A two-dimensional donor in a disc with a magnetic field: hypervirial bounds

In effective atomic units, H = ½(−i∇ + A)² − 1/r acts in the 2D continuum region r < 5, with ψ = 0 at r = 5. The vector potential A_φ = 0.05r describes a uniform field B = 0.1. States go as e^(imφ). Use moments of the density to locate E, the second level with m = −1, and its force on the wall at r = R = 5, meaning −∂E/∂R at fixed potential. Levels are counted within that sector.

Bounds, including intermediate ones, are rounded outwards (lower ones down, upper ones up). Gaps come from the printed numbers.

Here ½(m/r + A_φ)² = 0.5/r² − 0.05 + 0.00125r². With r = 5x and e = 50E, u = √r × (radial function) obeys −u″ + Qu = eu, where Q = (3/4)/x² − 10/x − 5/2 + (25/16)x². Let ∫u² dx = 1 and w = u′(1)². For g(0) = 0, the commutator with g∂ + ∂g gives ⟨Dg⟩ = g(1)w, where Dg = ½g‴ + 2(e − Q)g′ − Q′g. So
  g = x: w = 2e + 10⟨1/x⟩ + 5 − (25/4)⟨x²⟩
  g = x²: w = 4e⟨x⟩ − (3/2)⟨1/x⟩ + 30 + 10⟨x⟩ − (75/8)⟨x³⟩
  g = x³: w = 6e⟨x²⟩ + 50⟨x⟩ + 15⟨x²⟩ − (25/2)⟨x⁴⟩
  g = x⁴: w = 8e⟨x³⟩ + (15/2)⟨x⟩ + 70⟨x²⟩ + 20⟨x³⟩ − (125/8)⟨x⁵⟩
  g = x⁵: w = 10e⟨x⁴⟩ + 24⟨x²⟩ + 90⟨x³⟩ + 25⟨x⁴⟩ − (75/4)⟨x⁶⟩
  g = x⁶: w = 12e⟨x⁵⟩ + (105/2)⟨x³⟩ + 110⟨x⁴⟩ + 30⟨x⁵⟩ − (175/8)⟨x⁷⟩
  g = x⁷: w = 14e⟨x⁶⟩ + 96⟨x⁴⟩ + 130⟨x⁵⟩ + 35⟨x⁶⟩ − 25⟨x⁸⟩
  g = x⁸: w = 16e⟨x⁷⟩ + (315/2)⟨x⁵⟩ + 150⟨x⁶⟩ + 40⟨x⁷⟩ − (225/8)⟨x⁹⟩
If Dg > 0 inside and g(1) ≤ 0, the two sides have opposite signs, so no level has that e. Dg is linear in e, so checking two energies excludes all between. The windows below are placed knowing the levels, from local-energy bounds.

g = x − 26x² + 151x³ − 354x⁴ + 400x⁵ − 219x⁶ + 47x⁷ has g(1) = 0 and
  x·Dg = e(2x − 104x² + 906x³ − 2832x⁴ + 4000x⁵ − 2628x⁶ + 658x⁷) + 49 − 775x + 4635x² − (51685/4)x³ + (70665/4)x⁴ − (22931/2)x⁵ + (20285/4)x⁶ − 5855x⁷ + (38325/8)x⁸ − 1175x⁹.
At e = −2 that is 49 − 779x + 4843x² − (58933/4)x³ + (93321/4)x⁴ − (38931/2)x⁵ + (41309/4)x⁶ − 7171x⁷ + (38325/8)x⁸ − 1175x⁹, which stays above 0.12 on 0 < x < 1, coming closest near x = 0.48.
At e = 1 that is 49 − 773x + 4531x² − (48061/4)x³ + (59337/4)x⁴ − (14931/2)x⁵ + (9773/4)x⁶ − 5197x⁷ + (38325/8)x⁸ − 1175x⁹, which stays above 0.16 on 0 < x < 1, coming closest near x = 0.58.
This excludes −2 ≤ e ≤ 1.

g = x + 5x² − 193x³ + 1012x⁴ − 2236x⁵ + 2468x⁶ − 1350x⁷ + 293x⁸ has g(1) = 0 and
  x·Dg = e(2x + 20x² − 1158x³ + 8096x⁴ − 22360x⁵ + 29616x⁶ − 18900x⁷ + 4688x⁸) + 5/2 + 155x − 2010x² + (57099/4)x³ − (411815/8)x⁴ + (176785/2)x⁵ − 71125x⁶ + 38625x⁷ − (84535/2)x⁸ + 33750x⁹ − (65925/8)x¹⁰.
At e = 6 that is 5/2 + 167x − 1890x² + (29307/4)x³ − (23207/8)x⁴ − (91535/2)x⁵ + 106571x⁶ − 74775x⁷ − (28279/2)x⁸ + 33750x⁹ − (65925/8)x¹⁰, which stays above 0.47 on 0 < x < 1, coming closest near x = 0.55.
At e = 11 that is 5/2 + 177x − 1790x² + (6147/4)x³ + (300633/8)x⁴ − (315135/2)x⁵ + 254651x⁶ − 169275x⁷ + (18601/2)x⁸ + 33750x⁹ − (65925/8)x¹⁰, which stays above 0.5 on 0 < x < 1, coming closest near x = 0.67.
This excludes 6 ≤ e ≤ 11.

Local-energy bounds show that the second level is the only one between e = 11 and 45, with the next Δ ≈ 51.0 higher. For each degree of g, linear programs extend chains of excluded windows inwards from those two values until the steps become small, each aimed part of the way to the known level and checked exactly. On what is left, any g with g(1) = 1 puts w between the extremes of Dg.
degree | new windows | e ≥ | e ≤ | gap/Δ | w ≥ | w ≤ | seconds
4 | 0 | 11 | 45 | 0.67 | – | – | 0.05
6 | 0 | 11 | 45 | 0.67 | – | – | 0.07
8 | 3 | 14 | 45 | 0.61 | – | – | 0.2
10 | 17 | 19.1 | 20.6 | 0.029 | 69.3 | 72.2 | 0.6
12 | 11 | 19.47 | 19.95 | 0.0094 | 70.08 | 71.05 | 0.5
14 | 15 | 19.56 | 19.82 | 0.0051 | 70.26 | 70.78 | 0.8
16 | 8 | 19.68 | 19.81 | 0.0025 | 70.51 | 70.76 | 0.7
The best of these give 0.3936 ≤ E ≤ 0.3962, and the force w/(2R³) = w/250 lies between 0.2820 and 0.2831.

The eigenfunction has e ≈ 19.78, ⟨1/x⟩ ≈ 2.832, ⟨x⟩ ≈ 0.5308 and ⟨x²⟩ ≈ 0.3480 (uncertified), so the first relation reads w ≈ 39.56 + 28.32 + 5.00 − 2.18 ≈ 70.7.